The curvature of the energy in N for the spin-1 XXZ model on an open chain of three sites

The bonds ⟨ij⟩ are 1–2, 2–3. H = Σ J [SᵢˣSⱼˣ + SᵢʸSⱼʸ + Δ SᵢᶻSⱼᶻ], in the sector whose total Sᶻ is N below its maximum. With E(N) the lowest eigenvalue, is G = E(N + 1) + E(N − 1) − 2E(N) positive?
  (a) N = 2; J = 2; Δ = 2
  (b) N = 2; J = 2; Δ = 0

Bounds are rounded outwards (lower ones down, upper ones up). Percentages come from the rounded numbers as printed.

(a) Take N = 1. Turn site 2 by π about z, which reverses the sign of the transverse terms (Marshall). Label each site by its number m of steps down from Sᶻ = 1, and write each coefficient as ψ times the root of the product of the binomial coefficients C(2, m). No off-diagonal element is positive, so by Perron–Frobenius some ground state is nonnegative and has every symmetry. Up to the site permutation (1 3), the amplitudes (with their weights) are ψ₁ on 100 (4), ψ₂ on 010 (2). The weight w counts the configurations that share an amplitude, times that product. H is symmetric for the squared norm Σ wψ², and ⟨H⟩ = Σ wψ(Hψ)/Σ wψ². On the amplitudes, H acts as
  (Hψ)₁ = 4ψ₁ − 2ψ₂
  (Hψ)₂ = −4ψ₁
For any positive ψ, the lowest level is a weighted average of the entry-by-entry ratios Hψ/ψ, as the overlap of ψ with that nonnegative ground state shows. So the least ratio is a lower bound (Barta), while ⟨H⟩ is an upper bound. ψ = (11, 30) gives Hψ = (−16, −44), with ratios of about −1.45, −1.47. The least gives E(1) ≥ −22/15 ≥ −1.4667, and ⟨H⟩ = (−704 − 2640)/(484 + 1800) = −836/571 ≤ −1.4640.

Take N = 2. The amplitudes (with their weights) are ψ₁ on 200 (2), ψ₂ on 110 (8), ψ₃ on 101 (4), ψ₄ on 020 (1). Now
  (Hψ)₁ = −4ψ₂
  (Hψ)₂ = −ψ₁ − 2ψ₃ − ψ₄
  (Hψ)₃ = −4ψ₂
  (Hψ)₄ = −8ψ₂ − 8ψ₄
ψ = (1, 2, 1, 15) gives Hψ = (−8, −18, −8, −136), with ratios of about −8, −9, −8, −9.07. The least gives E(2) ≥ −136/15 ≥ −9.0667, and ⟨H⟩ = (−16 − 288 − 32 − 2040)/(2 + 32 + 4 + 225) = −2376/263 ≤ −9.0342.

Take N = 3. The amplitudes (with their weights) are ψ₁ on 210 (4), ψ₂ on 201 (4), ψ₃ on 120 (4), ψ₄ on 111 (8). Now
  (Hψ)₁ = −2ψ₂ − 2ψ₃
  (Hψ)₂ = −2ψ₁ − 4ψ₂ − 4ψ₄
  (Hψ)₃ = −2ψ₁ − 4ψ₃ − 4ψ₄
  (Hψ)₄ = −2ψ₂ − 2ψ₃
ψ = (17, 31, 31, 17) gives Hψ = (−124, −226, −226, −124), with ratios of about −7.29, −7.29, −7.29, −7.29. The least gives E(3) ≥ −124/17 ≥ −7.2942, and ⟨H⟩ = (−8432 − 28024 − 28024 − 16864)/(1156 + 3844 + 3844 + 2312) ≤ −7.2915.

Hence G ≥ −7.2942 − 1.4667 − 2·(−9.0342) = 9.3075 and G ≤ −7.2915 − 1.464 − 2·(−9.0667) = 9.3779, a range of 0.76% of the uncertified numerical value 9.320. So G > 0, and at any chemical potential μ strictly between −7.5675 and 1.74, E − μN is lower at N = 2 than at 1 or 3.

(b) Take N = 1. Up to the site permutation (1 3), the amplitudes (with their weights) are ψ₁ on 100 (4), ψ₂ on 010 (2). Now
  (Hψ)₁ = −2ψ₂
  (Hψ)₂ = −4ψ₁
ψ = (12, 17) gives Hψ = (−34, −48), with ratios of about −2.83, −2.82. The least gives E(1) ≥ −17/6 ≥ −2.8334, and ⟨H⟩ = (−1632 − 1632)/(576 + 578) = −1632/577 ≤ −2.8284.

Take N = 2. The amplitudes (with their weights) are ψ₁ on 200 (2), ψ₂ on 110 (8), ψ₃ on 101 (4), ψ₄ on 020 (1). Now
  (Hψ)₁ = −4ψ₂
  (Hψ)₂ = −ψ₁ − 2ψ₃ − ψ₄
  (Hψ)₃ = −4ψ₂
  (Hψ)₄ = −8ψ₂
ψ = (17, 19, 17, 34) gives Hψ = (−76, −85, −76, −152), with ratios of about −4.47, −4.47, −4.47, −4.47. The least gives E(2) ≥ −85/19 ≥ −4.4737, and ⟨H⟩ = (−2584 − 12920 − 5168 − 5168)/(578 + 2888 + 1156 + 1156) ≤ −4.4721.

Take N = 3. The amplitudes (with their weights) are ψ₁ on 210 (4), ψ₂ on 201 (4), ψ₃ on 120 (4), ψ₄ on 111 (8). Now
  (Hψ)₁ = −2ψ₂ − 2ψ₃
  (Hψ)₂ = −2ψ₁ − 4ψ₄
  (Hψ)₃ = −2ψ₁ − 4ψ₄
  (Hψ)₄ = −2ψ₂ − 2ψ₃
ψ = (31, 38, 38, 31) gives Hψ = (−152, −186, −186, −152), with ratios of about −4.90, −4.89, −4.89, −4.90. The least gives E(3) ≥ −152/31 ≥ −4.9033, and ⟨H⟩ = (−18848 − 28272 − 28272 − 37696)/(3844 + 5776 + 5776 + 7688) ≤ −4.8989.

Hence G ≥ −4.9033 − 2.8334 − 2·(−4.4721) = 1.2075 and G ≤ −4.8989 − 2.8284 − 2·(−4.4737) = 1.2201, a range of 1.0% of the numerical value 1.217. So G > 0, and at any chemical potential μ strictly between −1.6387 and −0.4312, E − μN is lower at N = 2 than at 1 or 3.